Casimir inequalities for a spin-½ Heisenberg strip with four sites, two triangles and two pentagons per cell

Each cell n ∈ ℤ has spins aₙ, bₙ, cₙ and dₙ of length ½ (ħ = 1), and

H = Σₙ [aₙ·bₙ + 2 (aₙ·cₙ + aₙ·dₙ + bₙ·cₙ + bₙ·dₙ + cₙ·aₙ₊₁ + dₙ·bₙ₊₁)].

Bound the ground-state energy per cell, e, in exact rationals by adding angular momenta.

Bounds and percentage ranges are rounded outwards (lower ends down, upper ends up). The gap and percentages come from the printed bounds.

Averaged over n, let x = ⟨aₙ·bₙ⟩, y = ⟨aₙ·cₙ + bₙ·dₙ⟩/2, z = ⟨aₙ·dₙ + bₙ·cₙ⟩/2 and u = ⟨cₙ·aₙ₊₁ + dₙ·bₙ₊₁⟩/2, so that e = x + 4y + 4z + 4u. A block here is two groups of spins, with one coupling inside each and one between them. The pairs in a group of total length A add up to [A(A + 1) − Σs(s + 1)]/2, and groups of lengths A ≥ B have a scalar product in [−B(A + 1), AB]. A block's lowest level, averaged over its images under the lattice's symmetries, is a linear inequality on the means, and a linear program combines these.

Single bonds give x ≥ −3/4, y ≥ −3/4, z ≥ −3/4 and u ≥ −3/4, so e ≥ −3/4 − 3 − 3 − 3 = −39/4 = −9.75.

Blocks of three spins:
- (a₁ + b₁ + c₁)² ≥ 3/4 (spin ½ or more) puts its three pairs' sum at or above (3/4 − 3×3/4)/2, so x + y + z ≥ −3/4 (the last optimum had −9/4).
- c₁·(a₁ + b₁) ≥ −½×(1 + 1), so y + z ≥ −1 (was −3/2).
- c₁·(a₁ + a₂) ≥ −½×(1 + 1), so y + u ≥ −1 (was −3/2).
- c₁·(b₁ + a₂) ≥ −½×(1 + 1), so z + u ≥ −1 (was −3/2).
Then e = (x + y + z) + (y + z) + 2(y + u) + 2(z + u) ≥ −3/4 − 1 − 2 − 2 = −23/4 = −5.75. An optimal point is x = 1/4, y = −1/2, z = −1/2, u = −1/2.

Blocks of four spins:
- c₁·(a₁ + b₁ + a₂) ≥ −½×(3/2 + 1), so y + z + u ≥ −5/4 (was −3/2).
Then e = (x + y + z) + 2(y + z + u) + (y + u) + (z + u) ≥ −3/4 − 5/2 − 1 − 1 = −21/4 = −5.25. An optimal point is x = −1/4, y = −1/4, z = −1/4, u = −3/4. Such blocks of five or six gain nothing in x, y, z and u alone.

Bring in the uncoupled p = ⟨aₙ·bₙ₊₁ + bₙ·aₙ₊₁⟩/2 and q = ⟨aₙ·aₙ₊₁ + bₙ·bₙ₊₁⟩/2, which must cancel in the end:
- With a₁ + b₁ + a₂ of length ½ or 3/2, 3 c₁·(a₁ + b₁ + a₂) + a₁·b₁ + a₁·a₂ + b₁·a₂ is at least −9/4 − 3/4 = −3 or −15/4 + 3/4 = −3, so x + 3y + 3z + 3u + p + q ≥ −3.
- With a₁ + b₁ of length 0 or 1, −2 a₂·(a₁ + b₁) + a₁·b₁ is at least 0 − 3/4 = −3/4 or −1 + 1/4 = −3/4, so x − 2p − 2q ≥ −3/4.
Then e = (2/3)(x + 3y + 3z + 3u + p + q) + (1/3)(x − 2p − 2q) + 2(y + z + u) ≥ −2 − 1/4 − 5/2 = −19/4 = −4.75. An optimal point is x = 1/4, y = −1/4, z = −3/4, u = −1/4, p = 1/4, q = 1/4.

All two-group blocks of up to six among seven consecutive spins (ordered a₁, b₁, c₁, d₁, a₂, …), with 14 unknowns, stay at −19/4. The uncoupled p and q were picked with hindsight, by trying subsets of the means in this program's certificate.

From above, take products of blocks in which two groups at full length are coupled to their least total spin. The projection theorem gives the moments, and a bond between blocks has their product. Periods of 1 and 2 cells were searched.
- Single spins, repeated every cell: point a₁, b₁ up and c₁, d₁ down. Then x = 1/4, y = −1/4, z = −1/4 and u = −1/4, so e ≤ −11/4 = −2.75.
- Pairs, repeated every cell: couple a₁ with c₁ to a singlet, so that ⟨a₁·c₁⟩ = −3/4; likewise b₁ with d₁. Then x = 0, y = −3/4, z = 0 and u = 0, so e ≤ −3.
- Up to four spins, repeated every cell: couple a₁ + b₁ (spin 1) with c₁ + d₁ (spin 1) to a singlet, so that, for example, ⟨a₁·c₁⟩ = −1/2. Then x = 1/4, y = −1/2, z = −1/2 and u = 0, so e ≤ −15/4 = −3.75.

Numerically, weighted clusters of 13 spins certify e ≥ −4.374 (1 s for the best cluster tried), and a matrix-product state of bond dimension 32 certifies e ≤ −4.263 (1 s). The gap between the rational bounds −19/4 and −15/4 is 1.00, about 23% of |e| ≈ 4.263. By the numerical bounds, the rational lower bound's own error is 37 to 49% of that gap.

The matrix-product state has x = 0.226, y = −0.402, z = −0.402, u = −0.318, p = 0.168 and q = 0.168 (uncertified). Its excess over −19/4 is the sum of each inequality's slack times its multiplier:

inequality | slack | multiplier | product
x + 3y + 3z + 3u + p + q ≥ −3 | 0.196 | 2/3 | 0.131
x − 2p − 2q ≥ −3/4 | 0.304 | 1/3 | 0.101
y + z + u ≥ −5/4 | 0.128 | 2 | 0.256

These products, from the rounded means, add up to 0.488.

With coupling J on the y, z and u bonds, e = x + 2Jy + 2Jz + 2Ju. Keep to coupled pairs. Other blocks then matter too:
- b₂·(d₁ + a₂) ≥ −½×(1 + 1), so x + u ≥ −1.

J | optimal x, y, z, u | e ≥
0 to 1/4 | −3/4, 1/4, −1/4, −1/4 | −3/4 − (1/2)J
1/4 to 4 | −1/4, −1/4, −1/4, −3/4 | −1/4 − (5/2)J